Casimir bounds for Ni₁₂ as a 12-site fragment of the face-centred cubic lattice

All 12 sites are Ni²⁺ (s = 1). H = Σ J Sᵢ·Sⱼ over 28 bonds (model values, cm⁻¹):
J = 20 on 1–3, 1–4, 1–5, 1–7, 2–3, 2–5, 2–6, 2–8, 3–5, 3–7, 3–8, 3–9, 4–7, 5–7, 5–8, 5–10, 6–8, 7–9, 7–10, 7–11, 8–9, 8–10, 8–12, 9–10, 9–11, 9–12, 10–11, 10–12
Bound E₀, the lowest of its 531,441 energies, by splitting H into solvable pieces.

Bounds are rounded outwards (lower ones down, upper ones up). Gaps, the slack and its shares come from the printed numbers.

If H is a sum of pieces, E₀ is at least the sum of their lowest eigenvalues. S(A) sums the spins on the sites A, so S(A)² = Σ s(s+1) + 2Σ Sᵢ·Sⱼ. Two such spins of sizes a and b, coupled to c (written a ⊗ b → c), have S(A)·S(B) = [c(c+1) − a(a+1) − b(b+1)]/2. Images are under the 4 symmetries generated by (3 5)(9 10) and (1 2)(4 6)(7 8)(11 12).

Minimizing each bond, E₀ ≥ −28×20×1×(1 + 1) = −1120. That would need S₇·S(1,3,4,5,9,10,11) = −7×2 = −14, below its minimum −8.

A star is a site with some of its neighbours. A linear program shares the couplings among stars:
  10 S₇·S(1,3,4,5,9,10,11) ≥ −10×1×(7 + 1) = −80; likewise S₈·S(2,3,5,6,9,10,12)
  10 S₃·S(1,2,5,7,8,9) ≥ −10×1×(6 + 1) = −70; likewise S₅·S(1,2,3,7,8,10)
  10 S₉·S(3,7,8,10,11,12) ≥ −10×1×(6 + 1) = −70; likewise S₁₀·S(5,7,8,9,11,12)
  10 S₁·S(3,4,5,7) ≥ −10×1×(4 + 1) = −50; likewise S₂·S(3,5,6,8)
  10 S₁₁·S(7,9,10) ≥ −10×1×(3 + 1) = −40; likewise S₁₂·S(8,9,10)
  10 S₄·S(1,7) ≥ −10×1×(2 + 1) = −30; likewise S₆·S(2,8)
Pairs in several pieces get their full J: 2×10 = 20 on 1–3, 1–4, 1–7, 3–5, 3–7, 3–9, 4–7, 7–9, 7–11, 9–10, 9–11 (and pairs equivalent by symmetry). So E₀ ≥ −2×80 − 2×70 − 2×70 − 2×50 − 2×40 − 2×30 = −680. No weights do better: ⟨Sᵢ·Sⱼ⟩ = −1 on 1–3, 1–7, 3–7, 3–9, 4–7, 7–9, 9–11; −2 on 1–4, 3–5, 7–11, 9–10 (and images) obeys all such inequalities at this energy. But it makes S(7,9,10,11)² = 8 + 2×(−4×1 − 2×2) = −8, below its minimum 0.

Adding triangles and tetrahedra:
  (20/3) S₃·S(1,2,7,8,9) ≥ −(20/3)×1×(5 + 1) = −40; likewise S₅·S(1,2,7,8,10)
  5 S(1,3,5,7)² ≥ 0; likewise S(2,3,5,8)²
  (10/3) S₃·S(1,2,9) ≥ −(10/3)×1×(3 + 1) = −40/3; likewise S₅·S(1,2,10)
  (20/3) S(7,9,10,11)² ≥ 0; likewise S(8,9,10,12)²
  (10/3) S₉·S(3,11,12) ≥ −(10/3)×1×(3 + 1) = −40/3; likewise S₁₀·S(5,11,12)
  5 S(1,4,7)² ≥ 0; likewise S(2,6,8)²
  (5/3) S(3,7,9)² ≥ 0; likewise S(3,8,9)², S(5,7,10)² and S(5,8,10)²
  10 S₄·S(1,7) ≥ −10×1×(2 + 1) = −30; likewise S₆·S(2,8)
  (5/3) S(7,9,11)² ≥ 0; likewise S(7,10,11)², S(8,9,12)² and S(8,10,12)²
  −(20/3) S₉·S₁₀ ≥ −(20/3)×1×1 = −20/3
Pairs in several pieces get their full J: 10 + 20/3 + 10/3 = 20 on 1–3, 3–7; 2×10 = 20 on 1–4, 1–7, 3–5, 4–7; 20/3 + 4×10/3 = 20 on 3–9; 40/3 + 2×10/3 = 20 on 7–9, 7–11, 9–11; 2×40/3 − 20/3 = 20 on 9–10 (and pairs equivalent by symmetry). Subtract the squares' s(s+1) terms, (490/3)×2 = 980/3. So E₀ ≥ −2×40 − 2×40/3 − 2×40/3 − 2×30 − 20/3 − 980/3 = −1580/3. Bicliques such as S(3,5)·S(1,2,7,8) gain nothing.

Any state's mean energy bounds E₀ from above. A collinear state with 3, 4, 5, 6, 9, 10 down frustrates 1–7, 2–8, 3–5, 3–9, 5–10, 7–11, 8–12, 9–10 and gives −20×20 + 8×20 = −240. In a coupled state Sᵢ acts as gᵢS(A) (projection theorem), with g = 1 at first. Joining A to B adds the energy K times the product S(A)·S(B), where K = Σ J gᵢgⱼ over the bonds between them:
  Align S(1,2,7) to 3: g = 1/3, inner bonds 20×1 = 20.
  Align S(3,5,6) to 3: g = 1/3, inner bonds 20×1 = 20.
  Align S(9,10) to 2: g = 1/2, inner bonds 20×1 = 20.
  Align S(11,12) to 2: g = 1/2.
  S(1,2,7) with S₄, 3 ⊗ 1 → 2: product (6 − 12 − 2)/2 = −4, K = 2×20×(1/3) = 40/3, energy −160/3; g scales by (12 − 4)/6 = 4/3 and −1/3.
  S(1,2,4,7) with S₈, 2 ⊗ 1 → 3: product (12 − 6 − 2)/2 = 2, K = 20×(4/9) = 80/9, energy 160/9; g scales by (6 + 2)/12 = 2/3 and 1/3.
  S(1,2,4,7,8) with S(3,5,6), 3 ⊗ 3 → 0: product (0 − 12 − 12)/2 = −12, K = 7×20×(8/27)×(1/3) + 3×20×(1/3)×(1/3) = 1660/81, energy −6640/27.
  S(9,10) with S(11,12), 2 ⊗ 2 → 0: product (0 − 6 − 6)/2 = −6, K = 4×20×(1/2)×(1/2) = 20, energy −120.
So E₀ ≤ 3×20 − 160/3 + 160/9 − 6640/27 − 120 = −9220/27, with S = 0.

method | certified E₀ | relative gap to −365.19
28 bonds | ≥ −1120.00 | 207%
+ 500 stars | ≥ −680.00 | 86%
+ 26 triangles and tetrahedra | ≥ −526.67 | 44%
+ 80 bicliques | ≥ −526.67 | 44%
+ mixtures of S(A)², S(B)², S(A)·S(B) on pairs, ≤ 6 connected sites, stars or bicliques (0.4 s) | ≥ −407.83 | 12%
SDP, ⟨O†O⟩ ≥ 0 for O linear in the spins (28 moments, <0.1 s) | ≥ −528.35 | 45%
SDP, O quadratic (735 moments, 0.7 s) | ≥ −375.48 | 2.8%
collinear | ≤ −240.00 | 34%
coupled | ≤ −341.48 | 6.5%
matrix-product state (80 multiplets kept, S = 1, 2 s) | ≤ −365.19 | 0

Uncertified ⟨Sᵢ·Sⱼ⟩, averaged over images, in the matrix-product state (coupled state in brackets): −1.204 (−1.185) on 1–3, −1.358 (−1.259) on 1–4, 0.750 (0.944) on 1–7, 0.917 (1.000) on 3–5, −0.951 (−1.259) on 3–7, −0.408 (0.000) on 3–9, −1.244 (−1.333) on 4–7, −0.398 (0.000) on 7–9, −0.232 (0.000) on 7–11, 0.914 (1.000) on 9–10, −1.224 (−1.500) on 9–11. The last split's slack, −365.19 + 526.67 = 161.48, divides among its pieces by how far their means in that state (from unrounded correlations) exceed their minima:
piece | mean | minimum | share with images
(20/3) S(7,9,10,11)² | 19.2 | 0 | 24%
5 S(1,3,5,7)² | 13.6 | 0 | 17%
5 S(1,4,7)² | 11.5 | 0 | 14%
(20/3) S₃·S(1,2,7,8,9) | −31.4 | −40 | 11%
(5/3) S(3,7,9)² | 4.1 | 0 | 10%
(5/3) S(7,9,11)² | 3.8 | 0 | 9%
10 S₄·S(1,7) | −26.0 | −30 | 5%
(10/3) S₃·S(1,2,9) | −9.4 | −40/3 | 5%
(10/3) S₉·S(3,11,12) | −9.5 | −40/3 | 5%
−(20/3) S₉·S₁₀ | −6.10 | −20/3 | <0.5%